Can H₁₂¹¹⁺ as an eclipsed pentagonal dumbbell hold together at any size?

Nucleus 1 (charge 1) is at (0,0,0.4a); nucleus 2 (charge 1) is at (0,0,−0.4a); nuclei 3–7 (charge 1) are at height z = 0.8a, 0.85a from the z axis, at azimuths 0°, 72°, …, 288°; nuclei 8–12 (charge 1) are at height z = −0.8a, 0.85a from the z axis, at azimuths 0°, 72°, …, 288°. They are held fixed. An electron in ℝ³, at distances r₁, …, r₁₂ from them, has H = −½Δ − 1/r₁ − … − 1/r₁₂ in atomic units. Does its ground energy E(a), plus the nuclear repulsion, ever fall below hydrogen's −0.5? If the charges are multiplied by t, below which t* does some size fall under the scaled atom's −0.5t²?

Bounds are rounded outwards (lower ones down, upper ones up), with coefficients of −1/a² rounded up and sizes after "up to" rounded down. The gap comes from the printed bounds.

The point group D₅h makes the sites within {1,2} and {3–12} equivalent. The repulsion is u/a with u = 1/0.8 + 10/0.939 + 10/0.999 + 10/1.47 + 5/1.6 + 10/1.62 + 10/1.89 + 10/2.27, which with exact distances is between 47.7 and 47.8. So H₁₂¹¹⁺ can be bound only where B = a(−0.5 − E) exceeds u.

Large a. For any vector field F, ‖∇ψ + Fψ‖² ≥ 0 shows that E is above the least value of W = potential + ½div F − ½F². Take F radial, of size Z(1 − r²/(0.4a)²), within 0.4a of each nucleus Z, and zero elsewhere. There the other charges Z′, at distances xa, attract by at most Φ/a + Gr/a², with Φ = Σ Z′/x and G = Σ Z′/(x(x − 0.4)). So W ≥ −Z²/2 − Φ/a − Gr/a² + (Z²r²/2 − 2Zr)/(0.4a)². Minimizing over r leaves −Z²/2 − Φ/a − (2 + 0.16G/Z)²/(0.32a²). Outside, W is harmonic, and it jumps up on leaving a sphere, so it is no lower. With exact distances and Φ and G rounded up, E is above the least of these:
site 1: Φ = 1/0.8 + 5/0.939 + 5/1.47 ≈ 9.98 and G = 1/(0.8×0.4) + 5/(0.939×0.539) + 5/(1.47×1.07) ≈ 16.17, giving −0.5 − 9.98/a − 65.8/a²;
site 3: Φ = 1/0.939 + 2/0.999 + 1/1.47 + 1/1.6 + 2/1.62 + 2/1.89 + 2/2.27 ≈ 7.55 and G = 1/(0.939×0.539) + 2/(0.999×0.599) + 1/(1.47×1.07) + 1/(1.6×1.2) + 2/(1.62×1.22) + 2/(1.89×1.49) + 2/(2.27×1.87) ≈ 8.67, giving −0.5 − 7.55/a − 35.9/a².

Small a. E rises with a (Lieb–Simon) from the united atom's −72, so B ≤ u up to a = 47.7/71.5 ≥ 0.66. Birman–Schwinger floors carry that on. They keep one shell of Sturmians a site, and overstate the attraction by giving all later shells the next one's strength, 1/2:
E(0.66) ≥ −22.3 covers a ≤ 47.7/21.8, so up to 2.1.
From 2.1 on, the large-a formula gives B ≤ 41.4 ≤ 47.7. So no size of this H₁₂¹¹⁺ is bound. It takes one step with one shell (10 ms) and one step with 2 shells (9 ms).

Charges times t, at size a/t, have t² times the energy and t³ times the repulsion, so t* = sup B/u. (Below it the cluster beats one atom and bare nuclei, though it may still break up in other ways.) The floors below use 16 shells, or where starred Neumann bracketing with a sphere around each nucleus. Between rows E rises, and a²E lies above its chord, being a minimum of functions linear in a. That gives a ceiling on B throughout the stretch from the row before. The last column, from Gaussians, is uncertified.
a | E ≥ | B ≤ | B ≤, throughout | B ≈
0.6 | −14.99 | 8.70 | 9.00 | 8.69
1.2 | −8.548 | 9.66 | 9.66 | 9.66
1.8 | −6.060 | 10.01 | 10.01 | 10.01
2.4 | −4.733 | 10.16 | 10.16 | 10.15
3 | −3.907 | 10.23 | 10.23 | 10.21
3.6 | −3.343 | 10.24 | 10.25 | 10.22
4.8 | −2.629 | 10.22 | 10.27 | 10.18
6 | −2.202 | 10.22 | 10.25 | 10.11
7.2 | −1.927 | 10.28 | 10.29 | 10.06
9.6 | −1.615 | 10.71 | 10.71 | 10.00
12 | −1.471 | 11.66 | 11.66 | 9.98
14.4 | −1.407 | 13.07 | 13.07 | 9.97
18 | −1.236* | 13.25 | 13.29 | 9.97
24 | −1.026* | 12.63 | 13.26 | 9.97
Beyond 24, the large-a formula gives B ≤ 12.73. At a = 3 a Sturmian trial function has E ≤ −3.899, so B reaches 10.19. The ceiling 13.29 comes from 14.4 ≤ a ≤ 18, where B is really about 9.97, so most of the slack there is in the floors. So 10.19/47.8 ≤ t* ≤ 13.29/47.7, or t* is in [0.213, 0.279], a gap of 31% of the lower end.